One electron on the bare nuclei of acetonitrile

The 6 nuclei of C₂H₃N are fixed by this idealized Z-matrix, in bohr and degrees:
C1
C2 C1 2.75
N3 C2 2.2 C1 180
H4 C1 2.05 C2 111
H5 C1 2.05 C2 111 H4 120
H6 C1 2.05 C2 111 H4 −120
One nonrelativistic electron in ℝ³ has H = −½Δ − Σ Zᵢ/rᵢ in atomic units. We enclose the deepest levels of this ion, C₂H₃N²¹⁺.

Bounds are rounded outwards (lower ones down, upper ones up). Percentages come from the printed numbers.

Near a nucleus Z, the other 5 attract by Φ + U₁ + U₂ + …, where the multipole Uₗ has the angular mean square (Mₗrˡ)²/(2l+1), so M₁ is the field. Its 1s level should be near e = −Z²/2 − Φ. Distances are shown rounded, but all sums use them unrounded.
C1: Φ = 6/2.75 + 7/4.95 + 3×1/2.05 ≈ 5.059, so e ≈ −23.059. The fields, 0.79 from C2, 0.29 from N3, 0.24 from H4, 0.24 from H5 and 1 more, combine to M₁ = 0.823; M₂ = 0.239 and M₃ = 0.218.
C2: Φ = 6/2.75 + 7/2.2 + 3×1/3.98 ≈ 6.118, so e ≈ −24.118. The fields, 1.4 from N3, 0.79 from C1, 0.063 from H4, 0.063 from H5 and 1 more, combine to M₁ = 0.487; M₂ = 0.977 and M₃ = 0.189.
N3: Φ = 6/4.95 + 6/2.2 + 3×1/5.998 ≈ 4.440, so e ≈ −28.940. The fields, 1.2 from C2, 0.24 from C1, 0.028 from H4, 0.028 from H5 and 1 more, combine to M₁ = 1.56; M₂ = 0.625 and M₃ = 0.268.

Cutting space into disjoint balls and their exterior, with Neumann conditions, lowers every level. For a nucleus alone in a ball of radius d, the slopes of hydrogen's regular s and p solutions at Zd give floors, in units of Z²: N (d = 0.8) has its first two levels above −0.503×49 and −0.181×49; C (d = 0.9) has its first two levels above −0.504×36 and −0.183×36; H (d = 0.6) has no level under −2.557. In C2's ball the others attract by at most Σ Z/(distance − 0.9) ≈ 6/1.85 + 7/1.3 + 3×1/3.08, which rounds up to 9.7. The exterior's potential is harmonic, so it is lowest on some ball's surface. For each ball, here are that attraction, the floors under its first two levels, and the floor under the potential on its surface.
ball | others | first | second | surface
C1 | 7.6 | −25.8 | −14.2 | −14.3
C2 | 9.7 | −27.9 | −16.3 | −16.4
N3 | 6.4 | −31.1 | −15.3 | −15.2
H4 (the worst H) | 8.0 | −10.6 | – | −9.7
So at most 3 levels lie under ρ = −16.4, set by C2's surface, and the ground energy is at least −31.1, against −242 for the united atom.

With that count, Temple's lower bound lies about σ²/(−16.4 − e) under the energy of a trial function with variance σ². A plain 1s has σ² ≈ M₁²/Z² + 9M₂²/2Z⁴ + 45M₃²/Z⁶. The factor 1 + Σ Uₗ(1/(lZ²) + r/((l+1)Z)), over l ≤ L, cancels those multipoles and gains about 9M₁²/4Z⁴ + 15M₂²/2Z⁶ + 525M₃²/8Z⁸.
C1: σ² ≈ 0.823²/36 + 0.239²/288 + 0.218²/1037 ≈ 0.019, and with every remainder bounded it is at most 0.020, costing 0.020/6.66 = 0.0030. Polarizing gains 0.0012 + 9.2×10⁻⁶ + 1.9×10⁻⁶, and leaves σ² ≤ 0.00037, 8.7×10⁻⁵, 2.6×10⁻⁵ for L = 1, 2, 3.
C2: σ² ≈ 0.487²/36 + 0.977²/288 + 0.189²/1037 ≈ 0.0099, and with every remainder bounded it is at most 0.011, costing 0.011/7.72 = 0.0014. Polarizing gains 0.00041 + 0.00015 + 1.4×10⁻⁶, and leaves σ² ≤ 0.0037, 0.00012, 5.8×10⁻⁵ for L = 1, 2, 3.
N3: σ² ≈ 1.56²/49 + 0.625²/534 + 0.268²/2614 ≈ 0.050, and with every remainder bounded it is at most 0.051, costing 0.051/12.5 = 0.0041. Polarizing gains 0.0023 + 2.5×10⁻⁵ + 8.2×10⁻⁷, and leaves σ² ≤ 0.0011, 9.6×10⁻⁵, 5.5×10⁻⁵ for L = 1, 2, 3.

Lehmann's method treats the 3 functions together: if (H−λ)(H−ρ) is negative on the span of m of them, m levels lie between λ and ρ. Terms between sites are bounded by Cauchy–Schwarz. This and Ritz's upper bounds take 0.2 s of interval arithmetic. The table has each level's enclosure without polarization, its widths before rounding as L grows, and the best enclosure.
level | near | L=0 | widths at L=1, 2, 3 | best | width/Φ
1 | N3 | [−28.9437, −28.9395] | 8×10⁻⁵, 7×10⁻⁶, 4×10⁻⁶ | [−28.941882, −28.941877] | 0.0001%
2 | C2 | [−24.1196, −24.1182] | 0.0005, 2×10⁻⁵, 1×10⁻⁵ | [−24.11882, −24.11880] | 0.0003%
3 | C1 | [−23.0623, −23.0593] | 6×10⁻⁵, 1×10⁻⁵, 5×10⁻⁶ | [−23.060572, −23.060566] | 0.0001%

The C levels spread over at least 1.05, from C2 up to C1. To more digits N3's e is in [−28.9395463, −28.9395462], so level 1 lies between 0.00233 and 0.00234 below it. The balls' −31.1 was 7.5% too low.